Certified bond orders and charges of azete in the Hubbard model

The molecule is C₃H₃N, with the SMILES C1=CN=C1. Its four heavy atoms, numbered in that order, have one π orbital each, and the four bonds are 1–2–3–4 and 1–4. The Hamiltonian is H = −t Σ hᵢⱼ + Σ εᵢnᵢ + U Σ nᵢ↑nᵢ↓, where hᵢⱼ = Σσ (c†ᵢσ cⱼσ + h.c.) hops along a bond. Here t = 1 and U = 1.5, so energies are in units of t. The site energy εᵢ is −0.5 on nitrogen 3, and 0 elsewhere.

Consider the lowest state of this finite lattice model with four π electrons and total spin S = Sᶻ = 0, or the equal mixture if there are several. We bound its expectation values of eight local operators X, such as h₂₃, n₃, n₁↑n₁↓ and S₁·S₂. A bond's order is ⟨hᵢⱼ⟩/2.

Bounds are rounded outwards (lower ones down, upper ones up). Ratios and percentages come from the printed numbers.

The Hückel levels are −2.146, −0.246, 0 and 1.893, so four free electrons close a shell below a gap of 0.246. Atom by atom, the frontier orbitals are (0.71, 0.09, −0.69, 0.09) at −0.246 and (0, 0.71, 0, −0.71) at 0. A numerical eigenvector of spin 0 over 36 determinants shows that the lowest singlet has ⟨H⟩ ≤ −3.5866, against −3.4821 for the best determinant found, a correlation energy of 0.1045. So that singlet's ⟨X⟩ lies between the least and greatest values over all moments that obey its ceiling on ⟨H⟩, make ⟨A†B⟩ a positive semidefinite matrix, and have ⟨A†Z⟩ = 0 for Z = Σnᵢ − 4 and the total Sᶻ and S⁺. They are also invariant under spin rotations and the symmetry (2↔4). A and B run over 1, cᵢσ, nᵢ, nᵢ↑nᵢ↓, cᵢ↑cᵢ↓ and the spins Sᵢ and the families below, together with adjoints, spin-rotated images and i ↔ j.

level | added | moments | ⟨H⟩ ≥ | room under the ceiling | room/correlation energy | seconds for all X
1 | nᵢ↓cᵢ↑ on the 4 atoms | 44 | −3.8486 | 0.2620 | 251% | 0.6
2 | Sᶻᵢcⱼ↑ + S⁻ᵢcⱼ↓ on the 4 bonds | 73 | −3.6203 | 0.0337 | 32% | 0.8
3 | Sᶻᵢcₖ↑ + S⁻ᵢcₖ↓ on the 2 pairs i, k two bonds apart; c†c and cc on all 6 pairs (the D, Q and G conditions) | 100 | −3.5874 | 0.0008 | 0.77% | 1.4
4 | stationarity conditions, ⟨[H, A†B]⟩ = 0, true of any eigenstate, for A and B of the form cᵢ↑ or nᵢ↓cᵢ↑ | 103 | −3.5874 | 0.0008 | 0.77% | 1.6

Each end of each interval on ⟨X⟩ has its own verified certificate.

X | free electrons | level 1 | level 2 | level 3 | level 4 | symmetry-averaged trial state
h₁₂ | 1.108 | [0.56, 1.28] | [0.81, 1.09] | [0.9289, 0.9723] | [0.9496, 0.9526] | 0.9510
h₂₃ | 0.876 | [0.57, 1.28] | [0.82, 1.10] | [0.9422, 0.9849] | [0.9625, 0.9656] | 0.9639
n₁ | 1.415 | [0.63, 1.35] | [0.86, 1.10] | [0.9610, 0.9902] | [0.9748, 0.9765] | 0.9756
n₃ | 1.634 | [0.76, 1.50] | [0.98, 1.22] | [1.0562, 1.0861] | [1.0707, 1.0726] | 1.0712
n₁↑n₁↓ | 0.500 | [0.00, 0.39] | [0.060, 0.193] | [0.1058, 0.1236] | [0.1139, 0.1160] | 0.1148
n₃↑n₃↓ | 0.667 | [0.01, 0.53] | [0.108, 0.280] | [0.1570, 0.1791] | [0.1670, 0.1699] | 0.1681
S₁·S₂ | −0.115 | [−0.68, 0.08] | [−0.379, −0.240] | [−0.3513, −0.3407] | [−0.3466, −0.3449] | −0.3458
S₂·S₃ | −0.072 | [−0.67, 0.08] | [−0.375, −0.233] | [−0.3473, −0.3364] | [−0.3425, −0.3406] | −0.3417

Level 1 proves that the interaction lowers ⟨n₁↑n₁↓⟩ and that the interaction lowers ⟨n₃↑n₃↓⟩. Level 2 proves that the interaction lowers ⟨S₁·S₂⟩. Level 3 proves that atom 3 has a negative π charge and that atom 1 has a positive π charge. Stationarity narrows the intervals by 83% for S₂·S₃ up to 94% for n₁.

A worse trial state raises the ceiling. At level 3 the interval for h₁₂ then grows like this:

ceiling raised by | room | interval | width/√room
0 | 0.0008 | [0.9289, 0.9723] | 1.5
0.0008 | 0.0016 | [0.9193, 0.9815] | 1.6
0.002 | 0.0028 | [0.9089, 0.9914] | 1.6
0.01 | 0.0108 | [0.8669, 1.0295] | 1.6

From the first row to the third, the width goes as the room to the power 0.51, near the ½ expected if the least energy at fixed ⟨X⟩ is quadratic in ⟨X⟩.